Raising a lower bound with batches of operators: 8 electrons in 6 orbitals of N-methylacetamide with its N–H9 bond stretched to 1.75 Å

N-methylacetamide (C₃H₇NO, SMILES CNC(C)=O, with its heavy atoms numbered from the left), with its N–H9 bond stretched from 1.01 to 1.75 Å. Its heavy atoms lie in the xy plane. Bond lengths in Å: C3–O 1.21. We keep 8 electrons in 6 atom-centred combinations of RHF/6-31G orbitals, and freeze the other 32. They are 1 = sp(N→H9), 2 = s(H9), 3 = pz(C3), 4 = pz(O), 5 = p(O), 6 = pz(N).

Let a_p and b_p remove an up and a down electron from orbital p, and E_pq = a_p†a_q + b_p†b_q. Then H = Σ h_pq E_pq + ½ Σ (pq|rs) (E_pq E_rs − δ_qr E_ps) is defined by these rounded integrals, with h_pq = h_qp and (pq|rs) = (qp|rs) = (rs|pq). Any others are set to zero. That can drop small repulsion integrals, apart from their mean field, which we add to h. With that and the rounding, this H is only a model of the active space. Energies are in millihartree.
h11 = −3059, h22 = −1981, h33 = −2642, h44 = −3236, h55 = −3240, h66 = −2926, h12 = −100, h15 = −22, h25 = −15, h34 = −133, h36 = −105, h46 = −24
(11|11) = 776, (11|22) = 353, (11|33) = 320, (11|44) = 213, (11|55) = 222, (11|66) = 641, (22|22) = 666, (22|33) = 194, (22|44) = 140, (22|55) = 143, (22|66) = 289, (33|33) = 649, (33|44) = 368, (33|55) = 365, (33|66) = 336, (44|44) = 803, (44|55) = 692, (44|66) = 222, (55|55) = 737, (55|66) = 231, (66|66) = 695
(12|12) = 9, (13|13) = 2, (16|16) = 54, (26|26) = 2, (34|34) = 5, (35|35) = 2, (36|36) = 4, (45|45) = 38
(11|12) = −15, (11|15) = −9, (11|25) = 3, (11|34) = −6, (11|36) = −10, (11|46) = 9, (22|12) = −6, (22|15) = −3, (22|34) = −3, (33|12) = −3, (33|15) = 6, (33|25) = 3, (33|34) = −7, (33|36) = −10, (33|46) = 2, (44|12) = −4, (44|25) = 2, (44|34) = −13, (44|36) = −7, (44|46) = 10, (55|12) = −4, (55|15) = 2, (55|25) = 3, (55|34) = −10, (55|36) = −7, (55|46) = 8, (66|12) = −18, (66|15) = −7, (66|25) = 4, (66|34) = −6, (66|36) = −7, (66|46) = 10
(13|16) = −3, (16|26) = 2, (16|56) = 2

E₀ is the lowest energy of this finite-basis H for 8 electrons with total spin 0. ⟨H⟩ is linear in the moments γ_pq = ⟨E_pq⟩ and Γ(pq|rs) = ⟨E_pq E_rs⟩ − δ_qr γ_ps, the spin-free one- and two-electron reduced density matrices (RDMs). As H is real, we can take the state to be real, with γ_pq = γ_qp and Γ(pq|rs) = Γ(rs|pq) = Γ(qp|sr). Minimizing ⟨H⟩ over all values of the moments that meet a chosen set of necessary conditions is a semidefinite program, and gives a lower bound (the variational 2-RDM method, or bootstrap).

Our operators are the excitations E_pq, the triplet excitations M_pq = √6 b_p†a_q, the singlet pairs S_pq = b_q a_p + b_p a_q, the triplet pairs T_pq = √6 a_q a_p, the hole pairs S† and T†, and c_p = √2 a_p and c†. The square roots only clear fractions. Averaging a state over all directions of its spin leaves γ and Γ unchanged, so we always do so, for trial states too. Then γ and Γ determine the averages of our operators' products.

The N-representability conditions that we impose are:
- Sum rules, two for the number of electrons and one for the total spin: Σ γ_pp = 8, Σ_r Γ(pq|rr) = 7γ_pq and Σ_r Γ(pr|rq) = −2γ_pq.
- Box bounds: 0 ≤ γ_pp ≤ 2, 0 ≤ Γ(pp|qq) ≤ 4, and any other γ is within ±1 and Γ within ±2.
- ⟨A†A⟩ ≥ 0 for each single operator A above.
- The square O†O has ⟨O†O⟩ ≥ 0 for every real combination O of the operators in a chosen basis, so that their moment matrix ⟨A†B⟩ is positive semidefinite. It has a block for each type of operator, and the constant 1 counts as type E. Complete blocks give the P (S, T), Q (S†, T†) and G (E, M) conditions.

This H is small enough to diagonalize, so we do that first. To make a trial state, we take the main kets of the exact lowest state, and optimize and round their amplitudes. This trial state, which we don't normalize, gives an upper bound. In its kets, pq creates the singlet pair a_p†b_q† + a_q†b_p†, and pp creates a_p†b_p†.
ψ = 100|12 44 55 66⟩ + 81|12 34 55 66⟩ + 72|11 44 55 66⟩ + 54|11 34 55 66⟩ + 49|12 36 44 55⟩ + 49|22 44 55 66⟩ + 42|11 36 44 55⟩ + 42|22 34 55 66⟩ − 36|12 33 46 55⟩ − 29|11 33 46 55⟩ + 29|12 33 55 66⟩ + 19|11 33 55 66⟩ + 17|22 36 44 55⟩ + 16|22 33 55 66⟩ − 13|11 25 44 66⟩ + 13|11 33 44 55⟩ − 13|22 33 46 55⟩ + 11|12 33 44 55⟩ − 10|11 25 36 44⟩ + 7|15 22 44 66⟩ − 6|11 25 34 66⟩ − 4|11 25 33 44⟩ + 4|11 25 33 46⟩ + 4|15 22 36 44⟩ + 4|16 23 44 55⟩ + 3|15 22 34 66⟩ − 3|16 24 33 55⟩ + 3|22 33 44 55⟩ − 2|11 22 34 55⟩ − 2|15 22 33 46⟩
Its energy is U ≈ −14146.455, and its correlation energy, counted from the determinant of its most occupied natural orbitals, is 74. The orbitals hold 1.12, 0.89, 0.79, 1.46, 1.99 and 1.76 electrons, each rounded separately. By the gap we mean U minus the lower bound, and by a gain or loss a rise or fall of the lower bound. We also solve with complete blocks beforehand, and use that bound and E₀ to judge our progress and decide when to stop.

We start with these operators in the basis:
Complete blocks: E, T†
The bound is then −14223.4.

For a large molecule, one solve for each operator is too slow, so here we add batches of up to 8. A candidate is an operator or small group that would give its block a negative eigenvalue at the minimizer, and its square is that of the lowest eigenvector. In each round we shortlist up to 80 candidates, by cheap estimates that use ψ. Choices are made before rounding, and ties or very near ties are broken arbitrarily. Gains, losses and computed bounds follow from the rounded gaps, so a very small gain or loss shows as zero. Moments, matrix entries, weights and other diagnostics are each rounded from unrounded values, so they can disagree in the last digits, or show as zero when small. Numbers are computed in floating point unless they are called proved. Proved bounds are rounded outwards, and the windows between them come from the printed numbers, as do percentages. By the minimizer we mean the optimal moments, taken near their analytic centre if they aren't unique.

If a square averages to −v at the minimizer, forcing it up to zero should raise the bound by about kv²/2, where k is its stiffness. A new operator often gains more than that, since it allows other squares too. One extra solve gives the stiffness of every square: 1/k = gᵀ(∇²Φ)⁻¹g, where g is the gradient of that average with respect to the independent moments, and Φ = −μ Σ log det is the interior-point solver's barrier, summed over the blocks and scalar inequalities, at the central path's point with μ = gap/200.

Candidates can overlap, if they push the minimizer the same way. With C_ij = g_iᵀ(∇²Φ)⁻¹g_j, the overlap of two is C_ij/√(C_ii C_jj), and a batch's joint estimate is the maximum of w·v − wᵀCw/2 over weights w ≥ 0. We fill batches in several ways: by violation per operator, by estimate per operator, by whatever adds most to the joint estimate per operator, and by estimate within each of the two most promising blocks, if that gives a full batch that is new. To offset the factors √6, we divide the violations in blocks M, T and T† by 3 before comparing them. We then solve again for each batch and keep the best. The gains of single candidates and pairs are shown only for comparison, and the pairs are mostly those with the lowest and highest overlaps.

The dual solution is a certificate: it writes ⟨H⟩ as the bound plus nonnegative terms, such as weighted squares. A term's slack is its value in ψ, so the slacks add up to the gap and show where the bound, or ψ, falls short. In a tight certificate, an operator's square can therefore have a large weight only if the operator nearly annihilates ψ. A certificate's split into squares isn't unique, so squares that we quote in different places can come from different splits.

Round 1. The gap is 76.9.
Terms with most slack, taking at most one from each block: the square of E21 − 0.99 E22 + 0.77 E11 − 1.94 + … with weight 31 has 21; the square of S44† with weight 74 has 8.
The off-diagonal moments that lower the minimizer's energy most, relative to ψ, are Γ(16|16) = −0.17 (0.00 in ψ; coefficient 54 in ⟨H⟩, counting every term with this moment), Γ(12|12) = −0.34 (0.24 in ψ; coefficient 9 in ⟨H⟩) and Γ(45|45) = −0.08 (0.00 in ψ; coefficient 38 in ⟨H⟩).
The candidates in any of the batches:
add | lowest eigenvector of the enlarged matrix | eigenvalue −v | eigenvector's square in ψ | k | kv²/2 | gain
M11, M12, M21 | 0.7 M12 − 0.6 M21 − 0.4 M11 | −1.3 | 0.23 | 23 | 19 | 28.5
M12, M22 | 0.9 M12 + 0.4 M22 | −0.19 | 0.018 | 580 | 10 | 9.7
S11, S12, S22 | 0.7 S22 + 0.6 S11 − 0.4 S12 | −0.84 | 0.13 | 61 | 22 | 26.0
S11†, S12†, S22† | 0.7 S11† + 0.6 S22† + 0.4 S12† | −0.84 | 0.17 | 51 | 18 | 21.7
S34†, S44† | S44† + 0.3 S34† | −0.11 | 0.001 | 3200 | 19 | 14.4
S44†, S66† | 0.7 S44† + 0.7 S66† | −0.21 | 0.11 | 110 | 2.4 | 3.3
Some pairs of them:
one | other | overlap | gain from both
M11, M12, M21 | S11, S12, S22 | 0.95 | 30.7
M11, M12, M21 | S11†, S12†, S22† | 0.94 | 28.7
M12, M22 | S34†, S44† | −0.03 | 23.1
S11†, S12†, S22† | S34†, S44† | 0.00 | 35.4
The batches:
filled by | candidates | sum of estimates | joint estimate | gain
most violated | S11†, S12†, S22†; S11, S12, S22; S44†, S66† | 42.4 | 24 | 38.8
highest estimates | S34†, S44†; S11, S12, S22; M11, M12, M21 | 60 | 42 | 44.2
best joint estimate | S34†, S44†; S11, S12, S22; M12, M22 | 51 | 46 | 39.1
We keep M11, M12, M21, S11, S12, S22, S34† and S44†. The operator M11 + 0.9 M21 puts an electron into the bonding combination of sp(N→H9) and s(H9), φ1 + 0.9φ2 (where φ_p is orbital p), which already holds 1.88 electrons. So its square averages to only 0.27 in ψ, against 2.1 for M11 alone. The new certificate has M11 in the square of M12 − 0.89 M11 − 0.6 M21, with weight 12, and its cross terms with M11 supply −65 of the coefficient −200 of γ12 in ⟨H⟩.

Round 2. The gap is 32.7.
The candidates in any of the batches:
add | eigenvector | −v | in ψ | k | kv²/2 | gain
M22 | 0.8 M12 − 0.4 M21 − 0.4 M11 + 0.3 M22 | −0.027 | 0.0045 | 1400 | 0.5 | 0.6
M36 | 0.7 M12 − 0.6 M11 − 0.4 M21 − 0.1 M36 | −0.031 | 0.031 | 660 | 0.3 | 0.6
M43, M46, M63, M64 | 0.6 M63 − 0.4 M43 − 0.4 M64 + 0.3 M46 + … | −0.38 | 0.11 | 32 | 2.3 | 3.6
M51 | 0.7 M51 − 0.6 M12 + 0.5 M11 + 0.1 M21 | −0.091 | 0.0077 | 41 | 0.2 | 0.2
M55 | 0.7 M12 − 0.6 M11 − 0.3 M21 − 0.3 M55 | −0.020 | 0.0042 | 500 | 0.1 | 0.2
M63, M64 | 0.7 M63 − 0.5 M64 − 0.4 M21 − 0.3 M11 + … | −0.20 | 0.041 | 57 | 1.1 | 1.7
S33, S34 | 0.6 S33 + 0.5 S22 − 0.4 S12 + 0.3 S11 + … | −0.13 | 0.083 | 42 | 0.4 | 0.3
S33, S34, S44 | 0.6 S33 − 0.5 S34 + 0.4 S44 + 0.3 S22 + … | −0.33 | 0.071 | 39 | 2.1 | 6.4
S66 | 0.7 S22 − 0.5 S12 + 0.3 S11 + 0.3 S66 | −0.20 | 0.20 | 48 | 1.0 | 1.6
S11† | 0.9 S44† + 0.5 S11† + 0.2 S34† | −0.12 | 0.095 | 20 | 0.1 | 0.2
S15† | 0.9 S44† − 0.3 S15† + 0.3 S34† | −0.0064 | 0.0050 | 460 | <0.1 | 0.1
S22† | 0.9 S44† + 0.2 S34† + 0.2 S22† | −0.035 | 0.044 | 44 | <0.1 | 0.1
S22†, S66† | 0.8 S66† + 0.5 S22† + 0.4 S44† + 0.03 S34† | −0.49 | 0.22 | 13 | 1.6 | 4.5
S33† | 0.7 S44† + 0.6 S34† + 0.5 S33† | −0.13 | 0.051 | 250 | 2.1 | 3.3
S36† | 0.9 S44† + 0.4 S34† − 0.3 S36† | −0.025 | 0.0052 | 810 | 0.3 | 0.8
S46† | 0.8 S46† − 0.6 S44† + 0.2 S34† | −0.044 | 0.0057 | 360 | 0.3 | 0.5
S55† | 0.8 S55† + 0.6 S44† − 0.05 S34† | −0.18 | 0.059 | 170 | 2.8 | 2.8
S66† | 0.7 S66† + 0.7 S44† + 0.1 S34† | −0.17 | 0.045 | 180 | 2.6 | 2.9
Some pairs of them:
one | other | overlap | gain from both
M63, M64 | S66 | −0.44 | 4.3
S33, S34, S44 | S22†, S66† | 0.58 | 8.2
S66 | S22†, S66† | 0.78 | 4.8
S66 | S55† | 0.12 | 4.2
The batches:
filled by | candidates | sum of estimates | joint estimate | gain
most violated | S22†, S66†; S66; S55†; S33†; S11†; S33, S34 | 8.0 | 4.9 | 13.0
highest estimates | S55†; S66†; S33†; S66; S33, S34, S44; M22 | 11.1 | 6.2 | 11.8
best joint estimate | S55†; S66†; S33†; S66; M63, M64; M22; M55 | 10.2 | 8.5 | 12.3
block S† only | S55†; S66†; S33†; S46†; S36†; S11†; S22†; S15† | 8.2 | 5.3 | 16.4
block M only | M43, M46, M63, M64; M22; M36; M51; M55 | 3.4 | 3.2 | 6.7
We keep S11†, S15†, S22†, S33†, S36†, S46†, S55† and S66†. The operator S33† + 2.3 S36† puts an electron into the bonding combination of pz(C3) and pz(N), φ3 + 2.3φ6, which already holds 1.99 electrons. So its square averages to only 0.049 in ψ, against 1.3 for S33† alone. The new certificate has S33† in the square of S44† + S34† + 0.75 S66† + 0.75 S33† + 0.65 S36† + …, with weight 21, and its cross terms with S33† supply −63 of the coefficient −266 of γ34 in ⟨H⟩.

Round 3. The gap is 16.31.
Slack in each block or other part of the certificate, leaving out any that rounds to zero: single operators 3.0, E 10.7, M 0.2, S† 1.6, T† 0.8.
Off the diagonal, the energy is lowered most by γ36 = 0.563 (0.530 in ψ; coefficient −210 in ⟨H⟩), Γ(16|61) = −1.05 (−0.99 in ψ; coefficient 54 in ⟨H⟩) and γ15 = 0.18 (0.10 in ψ; coefficient −44 in ⟨H⟩).
The candidates in any of the batches:
add | eigenvector | −v | in ψ | k | kv²/2 | gain
M15 | 0.8 M12 − 0.6 M11 − 0.3 M21 + 0.09 M15 | −0.018 | 0.014 | 1600 | 0.26 | 0.41
M22 | 0.8 M12 − 0.3 M21 + 0.3 M22 − 0.3 M11 | −0.019 | 0.0045 | 2600 | 0.47 | 0.50
M36 | 0.7 M12 − 0.6 M11 − 0.4 M21 − 0.1 M36 | −0.034 | 0.030 | 940 | 0.54 | 0.87
M46 | 0.7 M12 − 0.6 M11 − 0.4 M21 + 0.2 M46 | −0.044 | 0.040 | 450 | 0.44 | 0.84
M51 | 0.7 M51 − 0.5 M12 + 0.5 M11 + 0.2 M21 | −0.029 | 0.0091 | 78 | 0.03 | 0.06
M55 | 0.7 M12 − 0.5 M11 − 0.4 M55 − 0.2 M21 | −0.038 | 0.0046 | 260 | 0.19 | 0.88
M63, M64 | 0.6 M63 − 0.5 M64 − 0.4 M21 + 0.4 M12 + … | −0.22 | 0.029 | 60 | 1.5 | 2.17
M66 | 0.6 M12 − 0.6 M11 − 0.4 M21 + 0.1 M66 | −0.016 | 0.012 | 8200 | 1.0 | 0.59
S12† | 0.5 S12† − 0.5 S55† + 0.4 S11† + 0.4 S22† + … | −0.12 | 0.015 | 49 | 0.35 | 0.70
S16†, S24†, S26† | 0.7 S16† + 0.5 S26† − 0.4 S24† | −0.085 | 0.039 | 140 | 0.51 | 1.01
S16†, S26† | 0.9 S16† + 0.4 S26† | −0.046 | 0.020 | 400 | 0.42 | 0.90
S25† | 0.6 S25† + 0.4 S11† − 0.4 S22† + 0.4 S55† + … | −0.028 | 0.0056 | 170 | 0.07 | 0.11
S35†, S56† | 0.7 S56† + 0.7 S35† | −0.044 | 0.0007 | 900 | 0.87 | 1.17
Some pairs of them:
one | other | overlap | gain from both
M36 | M63, M64 | 0.74 | 2.24
M46 | M63, M64 | 0.67 | 2.20
M55 | S16†, S26† | −0.49 | 2.16
M66 | S12† | 0.11 | 1.14
The batches:
filled by | candidates | sum of estimates | joint estimate | gain
most violated | S12†; M63, M64; S16†, S24†, S26†; S25†; M46 | 2.87 | 2.1 | 3.47
highest estimates | M66; M63, M64; M36; M22; M46; S35†, S56† | 4.82 | 3.3 | 4.46
best joint estimate | M66; S16†, S26†; M63, M64; M55; S12†; M51 | 3.49 | 5.5 | 4.58
block M only | M66; M63, M64; M36; M22; M46; M15; M55 | 4.40 | 2.5 | 5.21
We keep M15, M22, M36, M46, M55, M63, M64 and M66. The operator M36 + 2.3 M66 puts an electron into the bonding combination of pz(C3) and pz(N), φ3 + 2.3φ6, which already holds 1.99 electrons. So its square averages to only 0.11 in ψ, against 3.2 for M36 alone. The new certificate has M36 in the square of M22 + 0.95 M66 + 0.87 M55 + 0.48 M36 + …, with weight 13, and its cross terms with M36 supply −11 of the coefficient −14 of Γ(36|55) in ⟨H⟩.

Round 4. The gap is 11.10.
Terms with most slack: the square of E11 + 0.84 E22 + 0.65 E66 − 2.63 + … with weight 189 has 2.9; the square of S66† + 0.64 S44† + 0.37 S36† + 0.29 S55† + … with weight 42 has 1.1.
Off the diagonal, the energy is lowered most by γ36 = 0.544 (0.530 in ψ; coefficient −210 in ⟨H⟩), γ15 = 0.16 (0.10 in ψ; coefficient −44 in ⟨H⟩) and Γ(16|61) = −1.03 (−0.99 in ψ; coefficient 54 in ⟨H⟩).
The candidates in any of the batches:
add | eigenvector | −v | in ψ | k | kv²/2 | gain
M34 | 0.5 M55 − 0.5 M46 − 0.4 M64 − 0.3 M34 + … | −0.030 | 0.022 | 270 | 0.12 | 0.43
M43 | 0.6 M43 − 0.5 M46 − 0.3 M63 − 0.3 M36 + … | −0.054 | 0.013 | 300 | 0.44 | 0.95
M52 | 0.7 M52 − 0.5 M66 + 0.3 M21 + 0.3 M11 + … | −0.064 | 0.024 | 59 | 0.12 | 0.24
S33, S34, S36, S66 | 0.7 S33 + 0.4 S22 − 0.4 S36 − 0.3 S34 + … | −0.084 | 0.020 | 63 | 0.22 | 1.49
S12† | 0.6 S66† + 0.5 S22† + 0.5 S12† + 0.3 S11† + … | −0.056 | 0.019 | 120 | 0.19 | 0.29
S16†, S26† | 0.9 S16† + 0.4 S26† | −0.032 | 0.019 | 1300 | 0.67 | 0.65
S25† | 0.6 S25† + 0.4 S15† + 0.4 S11† − 0.4 S22† + … | −0.026 | 0.0067 | 280 | 0.09 | 0.10
S35†, S45† | 0.8 S45† + 0.6 S35† | −0.029 | 0.0011 | 1800 | 0.76 | 1.55
Some pairs of them:
one | other | overlap | gain from both
M34 | M52 | −0.01 | 0.71
M34 | S16†, S26† | 0.24 | 1.06
M43 | S35†, S45† | 0.25 | 2.07
S12† | S16†, S26† | −0.25 | 1.10
The batches:
filled by | candidates | sum of estimates | joint estimate | gain
most violated | S12†; S25†; M52; S33, S34, S36, S66; M43 | 1.06 | 1.0 | 3.02
highest estimates | M43; S35†, S45†; S16†, S26†; S12†; M34; M52 | 2.30 | 2.1 | 3.98
best joint estimate | M43; S16†, S26†; S12†; S35†, S45†; S25†; M52 | 2.27 | 2.3 | 3.86
We keep M34, M43, M52, S12†, S16†, S26†, S35† and S45†. The operator M34 + 2.3 M64 puts an electron into the bonding combination of pz(C3) and pz(N), φ3 + 2.3φ6, which already holds 1.99 electrons. So its square averages to only 0.17 in ψ, against 2.4 for M34 alone. The new certificate has M34 in the square of M43 − 0.75 M55 + 0.73 M64 + 0.64 M34 + …, with weight 17.

With 32 operators added, the bound is −14153.58 and the gap is 7.12. We stop here, because we find too few candidates to choose between batches.

To judge what completing one block would gain, we can add up kv²/2 over the negative eigenvectors that it would have at the last minimizer:
block | lowest eigenvalue | Σ kv²/2 | gain
M | −0.045 | 0.41 | 0.87
S | −0.072 | 0.13 | 0.70
S† | −0.027 | 0.54 | 1.37
T | 0.038 | 0 | 0.00
Completing every block, which gives all of P, Q and G, would leave a gap of 4.68. Adding the T1 and T2 conditions as well, ⟨O†O + OO†⟩ ≥ 0 for every cubic O, would leave 0.619.

Call an orbital full if it holds over 1.5 electrons in ψ, empty if under 0.5, and otherwise half-full. This is what the bound loses when a whole class of operators is taken out of the basis, leaving aside the constant and any linear operators:
block | takes electrons from | puts them into | operators | loss
E | half-full | half-full | 16 | 212.7
E | full | half-full | 8 | 21.09
E | half-full | full | 8 | 9.72
E | full | full | 4 | 20.84
M | half-full | half-full | 6 | 5.11
M | full | half-full | 3 | 0.61
M | half-full | full | 3 | 1.42
M | full | full | 2 | 1.05
S | half-full, half-full | – | 3 | 0.00
S† | – | half-full, half-full | 6 | 25.5
S† | – | full, half-full | 7 | 2.33
S† | – | full, full | 2 | 7.70
T† | – | half-full, half-full | 6 | 0.80
T† | – | full, half-full | 8 | 2.22
T† | – | full, full | 1 | 0.12

The sum-of-squares certificate for the conditions that we chose, rounded to rational numbers and verified in exact arithmetic, proves E₀ ≥ −14153.58. These are some of its main squares:
weight | operator | slack
339 | E11 + 0.75 E66 + 0.46 E22 − 2.98 + … | 1.7
253 | E22 + 0.36 E12 − 0.25 E21 − 1.07 + … | 0.9
150 | E33 + 0.5 E43 − 0.36 E36 − 1.27 + … | 0.5
120 | S44† + 0.57 S34† + 0.21 S33† + 0.15 S36† + … | 0.1
24 | M43 − 0.56 M55 + 0.53 M64 − 0.52 M11 + … | 0.1
21 | S34† + 0.95 S33† + 0.4 S36† + 0.18 S46† + … | 0.1
The sum E11 + E22 counts the electrons in sp(N→H9) and s(H9) together, and that number fluctuates much less than its parts: its variance is 0.014 in ψ, against 0.27 for E11 alone.

With the trial state, we have proved −14153.58 ≤ E₀ ≤ −14146.45, a window of 7.13, or 10% of ψ's correlation energy. Our earlier diagonalization gave E₀ ≈ −14147.01, so the lower bound is off by 6.57 and the upper by 0.56.